Barta and Temple with polynomials for a Coulomb-plus-linear potential in a disc

(a) A particle in the unit disc, with ψ = 0 on the boundary, has H = −∇² + V with V = 2r − 3/r (ħ²/2m = 1). E₀ is its lowest energy with angular momentum ℓ = 1. Enclose E₀.
(b) As in (a), with V = 4r − 3/r.
(c) As in (a), with V = 20r − 3/r.

Bounds are rounded outwards (lower ones down, upper ones up), the second level without V is rounded down, and energy variances are rounded up. Gaps and percentages come from the rounded numbers as printed.

(a) Writing ψ = re^(iθ)f(r) makes f a radial function in 4 dimensions, with ∇²f = f″ + 3f′/r and weight r³.

If f > 0 inside, Barta's inequality gives E₀ ≥ inf U, where U = Hf/f.

For f = (1 − r)(1 − 3r/5) = 1 − 8r/5 + 3r²/5, Hf = 9/(5r) + r/5 − 16r²/5 + 6r³/5, and
  r(5 − 3r)(U − 26/3) = 9 − 103r/3 + 36r² − 6r³ = (r − 7/12)²(719/72 − 6r) + (1369/72)(r − 241/444)² ≥ 0
so E₀ ≥ 26/3 > 8.666.

Without V the second level of this sector is j² > 49, with j the second zero of the Bessel function of order 1. As for hydrogen, −(1/6)∇² − 3/r ≥ −1²/(1/6) = −6, which leaves 5/6 of the kinetic energy. As
  V + 3/r = 2r ≥ 0
H's second level is E₁ ≥ 245/6 − 6 > 34 = ρ. If E₁ ≥ ρ, then (H − E₀)(H − ρ) ≥ 0, so a state of mean energy η < ρ and variance σ² gives Temple's bounds η − σ²/(ρ − η) ≤ E₀ ≤ η.

For f = 1 − 5r/4 + r³/4, (H − 9)f = 3/(4r) − 21/4 + 19r/2 − 13r²/4 − 9r³/4 + r⁴/2. Averaging over the normalized measure, ⟨rⁿ⟩ = 4/(n + 4). Then
  ‖f‖² = ⟨1 − 5r/2 + 25r²/16 + r³/2 − 5r⁴/8 + r⁶/16⟩ = 1 − 2 + 25/24 + 2/7 − 5/16 + 1/40 = 67/1680
  (f, (H − 9)f) = ⟨3/(4r) − 99/16 + 257r/16 − 239r²/16 + r³/2 + 91r⁴/16 − 23r⁵/16 − 9r⁶/16 + r⁷/8⟩ = 1 − 99/16 + 257/20 − 239/24 + 2/7 + 91/32 − 23/36 − 9/40 + 1/22 = 337/22176
  ‖(H − 9)f‖² = ⟨9/(16r²) − 63/(8r) + 669/16 − 837r/8 + 121r² − 299r³/8 − 599r⁴/16 + 193r⁵/8 + 29r⁶/16 − 9r⁷/4 + r⁸/4⟩ = 9/8 − 21/2 + 669/16 − 837/10 + 242/3 − 299/14 − 599/32 + 193/18 + 29/40 − 9/11 + 1/12 = 4507/110880
so η = 9 + (337/22176)/(67/1680) = 41483/4422 and σ² = (4507/110880)/(67/1680) − (1685/4422)² < 0.875. Thus E₀ ≥ 41483/4422 − 0.875/(34 − 41483/4422) > 9.345.

So 9.345 ≤ E₀ ≤ 9.382, a gap of 0.25% of the kinetic energy (15.0). Numerically (uncertified) E₀ ≈ 9.3642. On the same scale the lower bounds 8.666 and 9.345 miss it by 4.7% and 0.13%, and the upper by 0.12%.

(b) For f = (1 − r)(1 − 3r/5) = 1 − 8r/5 + 3r²/5, Hf = 9/(5r) + 11r/5 − 32r²/5 + 12r³/5, and
  r(5 − 3r)(U − 48/5) = 9 − 39r + 244r²/5 − 12r³ = (r − 1/2)²(36 − 12r) + 4r²/5 ≥ 0
so E₀ ≥ 48/5 = 9.6.

As for hydrogen, −(1/6)∇² − 3/r ≥ −1²/(1/6) = −6, which leaves 5/6 of the kinetic energy. As
  V + 3/r = 4r ≥ 0
H's second level is E₁ ≥ 245/6 − 6 > 34 = ρ.

For f = 1 − 5r/4 + r³/4, (H − 10)f = 3/(4r) − 25/4 + 51r/4 − 23r²/4 − 5r³/2 + r⁴. Averaging over the normalized measure, ⟨rⁿ⟩ = 4/(n + 4). Then
  ‖f‖² = ⟨1 − 5r/2 + 25r²/16 + r³/2 − 5r⁴/8 + r⁶/16⟩ = 1 − 2 + 25/24 + 2/7 − 5/16 + 1/40 = 67/1680
  (f, (H − 10)f) = ⟨3/(4r) − 115/16 + 329r/16 − 43r²/2 + 25r³/8 + 117r⁴/16 − 43r⁵/16 − 5r⁶/8 + r⁷/4⟩ = 1 − 115/16 + 329/20 − 43/3 + 25/14 + 117/32 − 43/36 − 1/4 + 1/11 = 1951/110880
  ‖(H − 10)f‖² = ⟨9/(16r²) − 75/(8r) + 931/16 − 168r + 3691r²/16 − 911r³/8 − 691r⁴/16 + 217r⁵/4 − 21r⁶/4 − 5r⁷ + r⁸⟩ = 9/8 − 25/2 + 931/16 − 672/5 + 3691/24 − 911/14 − 691/32 + 217/9 − 21/10 − 20/11 + 1/3 = 1447/22176
so η = 10 + (1951/110880)/(67/1680) = 46171/4422 and σ² = (1447/22176)/(67/1680) − (1951/4422)² < 1.45. Thus E₀ ≥ 46171/4422 − 1.45/(34 − 46171/4422) > 10.379.

So 10.379 ≤ E₀ ≤ 10.442, a gap of 0.42% of the kinetic energy (15.0). Numerically (uncertified) E₀ ≈ 10.4072. On the same scale the lower bounds 9.600 and 10.379 miss it by 5.4% and 0.19%, and the upper by 0.23%.

(c) For f = (1 − r)(1 − 3r/5) = 1 − 8r/5 + 3r²/5, Hf = 9/(5r) + 91r/5 − 32r² + 12r³, and
  r(5 − 3r)(U − 46/3) = 9 − 203r/3 + 146r² − 60r³ = (r − 3/10)²(94 − 60r) + 16(r − 11/60)² + 1/450 ≥ 0
so E₀ ≥ 46/3 > 15.33.

For f = (1 − r)(1 − 9r/8 + 3r²/8) = 1 − 17r/8 + 3r²/2 − 3r³/8, Hf = 27/(8r) − 45/8 + 169r/8 − 331r²/8 + 30r³ − 15r⁴/2, and
  r(8 − 9r + 3r²)(U − 69/4) = 27 − 156r + 1225r²/4 − 927r³/4 + 60r⁴ = 60(r² − 309r/160 + 2/3)² + (27/16)(r − 4/9)² + 997r²/1280 ≥ 0
so E₀ ≥ 69/4 = 17.25.

As for hydrogen, −(1/6)∇² − 3/r ≥ −1²/(1/6) = −6, which leaves 5/6 of the kinetic energy. As
  V + 3/r = 20r ≥ 0
H's second level is E₁ ≥ 245/6 − 6 > 34 = ρ.

For f = 1 − 7r/4 + 3r²/4, (H − 19)f = 9/(4r) − 79/4 + 51r − 197r²/4 + 15r³. Averaging over the normalized measure, ⟨rⁿ⟩ = 4/(n + 4). Then
  ‖f‖² = ⟨1 − 7r/2 + 73r²/16 − 21r³/8 + 9r⁴/16⟩ = 1 − 14/5 + 73/24 − 3/2 + 9/32 = 11/480
  (f, (H − 19)f) = ⟨9/(4r) − 379/16 + 349r/4 − 2453r²/16 + 2231r³/16 − 1011r⁴/16 + 45r⁵/4⟩ = 3 − 379/16 + 349/5 − 2453/24 + 2231/28 − 1011/32 + 5 = −37/3360
  ‖(H − 19)f‖² = ⟨81/(16r²) − 711/(8r) + 9913/16 − 17889r/8 + 36911r²/8 − 5616r³ + 63289r⁴/16 − 2955r⁵/2 + 225r⁶⟩ = 81/8 − 237/2 + 9913/16 − 17889/10 + 36911/12 − 22464/7 + 63289/32 − 1970/3 + 90 = 197/1120
so η = 19 + (−37/3360)/(11/480) = 1426/77 and σ² = (197/1120)/(11/480) − (37/77)² < 7.45. Thus E₀ ≥ 1426/77 − 7.45/(34 − 1426/77) > 18.03.

So 18.03 ≤ E₀ ≤ 18.52, a gap of 3.1% of the kinetic energy (15.9). Numerically (uncertified) E₀ ≈ 18.495. On the same scale the lower bounds 15.33, 17.25 and 18.03 miss it by 20%, 7.8% and 2.9%, and the upper by 0.16%.